Random springs in a harmonic ruby lattice: the zero-point energy

Atoms of mass 1 on the infinite ruby lattice (the 3.4.6.4 tiling) have one displacement x each. A site has 2 hexagon bonds and 2 triangle bonds. A bond costs ½K(x_i − x_j)², with K = 1 (hexagon) and 1 (triangle). Independently, with probability 2/3, each hexagon bond has its stiffness multiplied by 4.
Bound the quantum ground-state energy per atom, e, with ħ = 1.

Bounds and ranges, including those in percent, are rounded outwards (lower ends down, upper ends up). Gaps and other percentages come from the printed bounds.

Let ξ = 1 or 4 be the factor on a hexagon bond's stiffness, so that ξ_k = ⟨ξᵏ⟩ = 3, 11, 43, 171. With D the force-constant matrix in mass-weighted coordinates, e = ½ tr √D per atom. This is 0.95517 to 0.95521 if every ξ = 1, and 1.49114 to 1.49120 if every ξ = 4. It is jointly concave in the ξ's and, as a trace norm, jointly convex in their square roots. By Jensen's inequality, the uniform crystal with ξ = 3 gives e ≤ 1.3408, and that with ξ = 25/9 = ⟨√ξ⟩² gives e ≥ 1.3045. Raising one ξ lowers D^(−1/2), and with it the slope of e in any other, so e is also concave in the probability. Two pure domains thus give e ≥ 1/3 × 0.95517 + 2/3 × 1.49114 ≥ 1.3124.

At most μ₀ = 1 mode per atom can have ω > 0. The moments μ_k = tr Dᵏ per atom are sums over closed walks on the springs. Staying on one has the weight K(1/m_i + 1/m_j), and stepping to another at the same atom ±K/m. Using one hexagon bond j times brings a factor ξ_j:
μ₁ = 2 + 2ξ₁ = 8
μ₂ = 6 + 8ξ₁ + 4ξ₂ + 2ξ₁² = 92
μ₃ = 18 + 36ξ₁ + 24ξ₂ + 12ξ₁² + 8ξ₃ + 12ξ₁ξ₂ = 1238
μ₄ = 54 + 144ξ₁ + 128ξ₂ + 84ξ₁² + 64ξ₃ + 96ξ₁ξ₂ + 16ξ₄ + 32ξ₁ξ₃ + 18ξ₂² + 4ξ₁²ξ₂ = 18008

Now 2e sums ω over the modes, and μ_k sums ω²ᵏ. By Hölder's inequality, e ≤ ½√(μ₀μ₁) ≤ 1.4143 and e ≥ ½√(μ₁³/μ₂) ≥ 1.1795. Polynomials that are nonnegative for ω ≥ 0 and have no odd power beyond ω, summed over the modes, do better:
(ω − 2)²(ω − 4)²(ω² + 12ω + 44) = ω⁶ − 48ω⁴ + 1200ω² − 3456ω + 2816 ≥ 0, so 6912e ≤ 2816μ₀ + 1200μ₁ − 48μ₂ + μ₃, or e ≤ 1.3366.
ω(ω − 3)²(ω − 4)²(61ω³ + 854ω² + 4309ω + 8232) = 61ω⁸ − 3194ω⁶ + 64621ω⁴ − 762480ω² + 1185408ω ≥ 0, so 2370816e ≥ 762480μ₁ − 64621μ₂ + 3194μ₃ − 61μ₄, or e ≥ 1.2697.

Such polynomials with n double roots need the moments up to μ_2n, and the best roots are Gauss nodes. The moments are exact, from an expansion in the fluctuations of ξ with the listed number of terms.
n | μ_2n/μ_(2n−1) | terms | e ≥ | e ≤ | gap/upper bound | seconds from n − 1 to n
2 | 14.5 | 48 | 1.284 | 1.336 | 3.9% | 0.001
3 | 15.7 | 218 | 1.3061 | 1.3261 | 1.5% | 0.002
4 | 16.3 | 932 | 1.3130 | 1.3230 | 0.76% | 0.003
5 | 16.7 | 3826 | 1.3162 | 1.3219 | 0.43% | 0.009
6 | 17.0 | 15285 | 1.3177 | 1.3213 | 0.27% | 0.03
8 | 17.3 | 234586 | 1.31922 | 1.32080 | 0.12% | 0.8
10 | 17.6 | 3475065 | 1.31977 | 1.32063 | 0.065% | 21
In all, 1.31977 ≤ e ≤ 1.32063.

The random mixture lies 0.55% to 0.63% above two pure domains. At other probabilities, with n = 9:
probability | μ₁ | μ₂ | e ≥ | e ≤ | excess over domains
0.1 | 4.6 | 29.78 | 1.01074 | 1.01212 | 0.1% to 0.4%
0.25 | 5.5 | 45.125 | 1.09448 | 1.09589 | 0.4% to 0.7%
0.5 | 7 | 72.5 | 1.23094 | 1.23221 | 0.6% to 0.8%
0.75 | 8.5 | 102.125 | 1.36311 | 1.36418 | 0.43% to 0.52%
0.9 | 9.4 | 120.98 | 1.44016 | 1.44111 | 0.17% to 0.25%